Freezing one spin at a time: a lower bound for a C₁₂H₁₀ hydrocarbon with one hexagon and one heptagon in the Hubbard model

The molecule is C₁₂H₁₀, with the SMILES C=C1C=CC=Cc2ccccc21. Its 12 carbons, numbered in that order, have one π orbital each, and the 13 bonds are 1–2–…–12, 2–12 and 7–12. The Hamiltonian is H = −t Σ hᵢⱼ + U Σ nᵢ↑nᵢ↓, where hᵢⱼ = Σσ (c†ᵢσ cⱼσ + h.c.) hops along a bond. Here t = 1 and U = 2, so energies are in units of t.

We bound E₀, the lowest energy of this finite lattice model with 12 π electrons, from below using only 12×12 matrices.

Bounds are rounded outwards (lower ones down, upper ones up), unless marked “about”. Gaps and percentages come from the printed numbers.

The Hückel levels are −2.337, −1.733, −1.540, −1.166, −0.872, −0.281, 0.438, 0.726, 1.097, 1.477, 1.901 and 2.290, so 12 free electrons close a shell below a gap of 0.719. Minimizing the one-body part and the interaction separately gives about −15.86. From above, the best determinant found, which breaks spin symmetry with |n↑ − n↓| up to 0.46, gives −9.873 and a Lanczos vector of spin 0 over 853,776 determinants gives E₀ ≤ −10.720, a correlation energy of 0.847.

Every multiplet has a state with six electrons of each spin. Write H = H↑ + H↓, where H↑ has the up spins' one-body terms and half of the interaction. The down electrons don't move in H↑ (a Falicov–Kimball model), so its minimum is found by freezing them on six atoms, raising those by 1, and filling the lowest six levels. H↓ has the same minimum. There are 924 patterns, and all were bounded in interval arithmetic in 0.07 s. These are the lowest eight and the highest two. A bond is cut if just one of its ends holds a frozen electron.

frozen on | equivalent patterns | bonds cut | moving electrons there | energy ≥
{2, 4, 6, 8, 10, 12} | 1 | 12 | 1.81 | −5.6020
{2, 3, 5, 7, 9, 11} | 1 | 12 | 1.83 | −5.5708
{2, 4, 6, 7, 9, 11} | 1 | 12 | 1.84 | −5.5679
{1, 3, 5, 7, 9, 11} | 1 | 12 | 1.79 | −5.5624
{2, 4, 5, 7, 9, 11} | 1 | 12 | 1.86 | −5.5425
{1, 4, 6, 8, 10, 12} | 1 | 12 | 1.82 | −5.5283
{1, 3, 5, 8, 10, 12} | 1 | 12 | 1.83 | −5.5253
{2, 4, 6, 8, 10, 11} | 1 | 11 | 1.94 | −5.5091
{1, 2, 9, 10, 11, 12} | 1 | 3 | 2.60 | −5.0819
{1, 2, 3, 4, 5, 6} | 1 | 2 | 2.69 | −5.0332

With {2, 4, 6, 8, 10, 12} frozen, the filled levels are −1.832, −1.310, −1.067, −0.741, −0.547 and −0.105, and the next is 1.149. No pattern cuts more than its 12 bonds. Before rounding, the filled levels add up to the table's first energy, so E₀ ≥ 2×(−5.6020) = −11.2040. That closes 91% of the distance from −15.86 to the upper bound and leaves 57% of the correlation energy.

Nothing yet makes the frozen and the moving electrons share one density, as the two spins do at Sᶻ = 0 in any multiplet. Adding Σ wᵢ(nᵢ↑ − nᵢ↓) to H↑ and subtracting it from H↓ leaves H unchanged, and keeps the halves mirror images. A moving electron now pays wᵢ and a frozen one −wᵢ. The table gives densities per spin and atom for the pattern above, each rounded on its own, and tuned values of w, with w₁ = 0.

atom | frozen | moving | trial state | w
1 | 0 | 0.78 | 0.53 | 0
2 | 1 | 0.34 | 0.51 | −0.04
3 | 0 | 0.71 | 0.49 | −0.2
4 | 1 | 0.29 | 0.50 | −0.18
5 | 0 | 0.69 | 0.49 | −0.23
6 | 1 | 0.27 | 0.50 | −0.2
7 | 0 | 0.65 | 0.50 | −0.2
8 | 1 | 0.29 | 0.50 | −0.18
9 | 0 | 0.68 | 0.50 | −0.16
10 | 1 | 0.30 | 0.50 | −0.16
11 | 0 | 0.68 | 0.50 | −0.12
12 | 1 | 0.32 | 0.49 | −0.16

lowest patterns now | bonds cut | filled levels' sum ≥ | Σw over the pattern | energy ≥
{1, 2, 5, 7, 9, 11} | 11 | −6.3332 | −0.75 | −5.5832
{1, 4, 6, 8, 10, 12} | 12 | −6.4623 | −0.88 | −5.5823
{1, 3, 5, 7, 9, 11} | 12 | −6.4918 | −0.91 | −5.5818
{1, 2, 3, 5, 9, 11} | 8 | −6.3269 | −0.75 | −5.5769
{2, 4, 6, 8, 10, 12} | 12 | −6.4967 | −0.92 | −5.5767
{1, 2, 6, 8, 10, 12} | 9 | −6.3128 | −0.74 | −5.5728

So E₀ ≥ 2×(−5.5832) = −11.1664, and the gap shrinks by 8%, to 53% of the correlation energy. For other U and electron numbers N the same steps give:

U | N | a lowest pattern at w = 0 | bonds cut | E₀ ≥ | with tuned w | E₀ ≤ (determinant)
−4 | 12 | {1, 3, 5, 7, 9, 11} | 12 | −32.312 | −32.294 | −29.733
0.5 | 12 | {2, 4, 6, 8, 10, 12} | 12 | −14.473 | −14.457 | −14.355
4 | 12 | {2, 4, 6, 8, 10, 12} | 12 | −8.312 | −8.297 | −5.726
8 | 12 | {2, 4, 6, 8, 10, 12} | 12 | −5.230 | −5.228 | −2.965
16 | 12 | {2, 4, 6, 8, 10, 12} | 12 | −2.880 | −2.880 | −1.495
2 | 10 | {1, 3, 4, 6, 8} | 7 | −12.412 | −11.966 | −11.023
2 | 14 | {2, 5, 7, 9, 10, 11, 12} | 7 | −8.241 | −7.833 | −6.787